The saturation field of the periodic Anderson model on the sawtooth chain

Spin-½ electrons move on an infinite one-dimensional lattice with sites A and B in each cell. Each site i also has a second orbital, labelled i′. Each cell's bonds, with the far end's cell offset in brackets, are of two types:
  α (base): A–A(1), with t = 1
  β (teeth): A–B, B–A(1), with t = 0.7
Coordination numbers are 4 for A, and 2 for B.

  H = −Σ_bonds t T_ij + Σ_sites [U₂ d_i′ + ε′ n_i′ − v T_ii′],

with T_ij = Σ_σ (c†_iσ c_jσ + h.c.), n_i = n_i↑ + n_i↓ and d_i = n_i↑ n_i↓. Here U₂ = 4, ε′ = −2 and v = 1. There are n = 2 electrons per site, or 4 per cell. A field adds −ω times the total Sᶻ. What is the least ω = ω_c at which the state with all spins up is a ground state?

Bounds are rounded outwards (lower ones down, upper ones up), and Lanczos's values of Δ up. Percentages come from the printed bounds.

A lower bound on ω_c. The polarized state cannot hop, and is an eigenstate of H with energy −2 per site. If one flipped spin changes H by Δ, a dilute gas of them wins for ω < −Δ. Apply S⁻_A, summed over the cells R with phase exp(ikR) at k = π. Lanczos's recursion from this state has the diagonal elements 0, 100/299, ≈0.81788, ≈1.0124, ≈0.66899 and squared couplings 11.96, ≈10.507, ≈8.1541, ≈8.9451. Numbers marked ≈ are rounded from exact fractions, which the later steps use. Two vectors give Δ = 50/299 − √(2500/89401 + 11.96) ≤ −3.2951, and further ones −4.3986, −4.7341 and −4.8824.
A larger basis has every configuration, up to translation, that H reaches in a few steps from a flip within one site. With 152 of them, the lowest Δ is about −3.903 at k = 0, −3.924 at π/6, −4.010 at π/3, −4.272 at π/2, −4.657 at 2π/3, −4.939 at 5π/6 and −5.040 at π. At k = π the proved bounds are:
steps | configurations | ω_c is at least
1 | 26 | 3.9355
2 | 56 | 4.6397
3 | 88 | 4.8777
4 | 120 | 4.9840
6 | 184 | 5.0731
9 | 280 | 5.1186
12 | 376 | 5.1359
The flip can also fall apart. A hole at k = π changes H by at most −2.2360, and a distant down electron at k = 0 by at most −2.9235, so ω_c ≥ 5.1595, which is better.

An upper bound. Spread the terms of one cell of H − ωSᶻ − μ Σ (n_i + n_i′) over equivalent places in a cluster operator h, or in several (I, II, …). The whole is then a positive sum of symmetric copies of these, so if all spins up is lowest in each, it is an exact ground state. The table has the least ω for which this was proved, with each type of term's total shared equally and with the shares optimized. In equal sharing, each of several clusters counts once for every symmetric copy that it has per cell. Sites are named by position, so B1 is site B of cell 1.
row | sites | bonds | equal weights | optimized | excess over 5.1595 | seconds
(a) | A0 A1; A0 B0 | 1α; 1β | 8.327 | 5.852 | 13% | 0.4
(b) | A0 B0 A1 | 1α 2β | 5.166 | 5.166 | 0.13% | 0.4

Row (a), with sites numbered from 1 as listed, has bonds α 12 in I and β 12 in II. At ω = 5.86 and μ = 0, take
  h on I = −(T_11′ + T_22′)/2 − T_12 + 4(d_1′ + d_2′)/2 − 2(n_1′ + n_2′)/2 − 4.416(Sᶻ_1 + Sᶻ_2)/2 − 5.855(Sᶻ_1′ + Sᶻ_2′)/2.
  h on II = −T_22′ − 1.4 T_12 + 4 d_2′ − 2 n_2′ − 1.444 Sᶻ_1 − 0.005 Sᶻ_1′ − 5.86 Sᶻ_2 − 5.86 Sᶻ_2′.
All spins up has −7.1355 and −8.5845. With Sᶻ lower by ½, 1, 3/2, … the lowest levels exceed that by about 0.002, 0.002, 1.72, 2.79, 4.70, 5.77, 8.03, 10.27 on I; 0.003, 0.005, 0.007, 0.01, 3.16, 5.29, 9.28, 13.17 on II. So ω_c ≤ 5.86. The table's 5.852 has a separate certificate, not shown, with less rounded coefficients.

Row (b) has bonds α 13, β 12 23. At ω = 5.17 and μ = −0.347, take
  h = −(T_11′ + T_33′)/2 − T_22′ − T_13 − 1.4(T_12 + T_23)/2 + 4(d_1′ + d_3′)/2 + 4 d_2′ − 1.653(n_1′ + n_3′)/2 − 1.653 n_2′ + 0.347(n_1 + n_3)/2 + 0.347 n_2 − 5.17(Sᶻ_1 + Sᶻ_3)/2 − 5.17(Sᶻ_1′ + Sᶻ_3′)/2 − 5.17 Sᶻ_2 − 5.17 Sᶻ_2′.
All spins up has −12.952. The levels exceed that by about 0.001, 0.002, 0.93, 2.43, 3.55, 5.08, 6.22, 8.81, 11.00, 13.59, 17.06, 20.68. So ω_c ≤ 5.17. The table's 5.166 has a separate certificate.

Result: 5.1595 ≤ ω_c ≤ 5.166. So no larger complex can lie more than 0.0065 per flip below the best of the trial states. The upper bound comes from the separate certificate for row (b).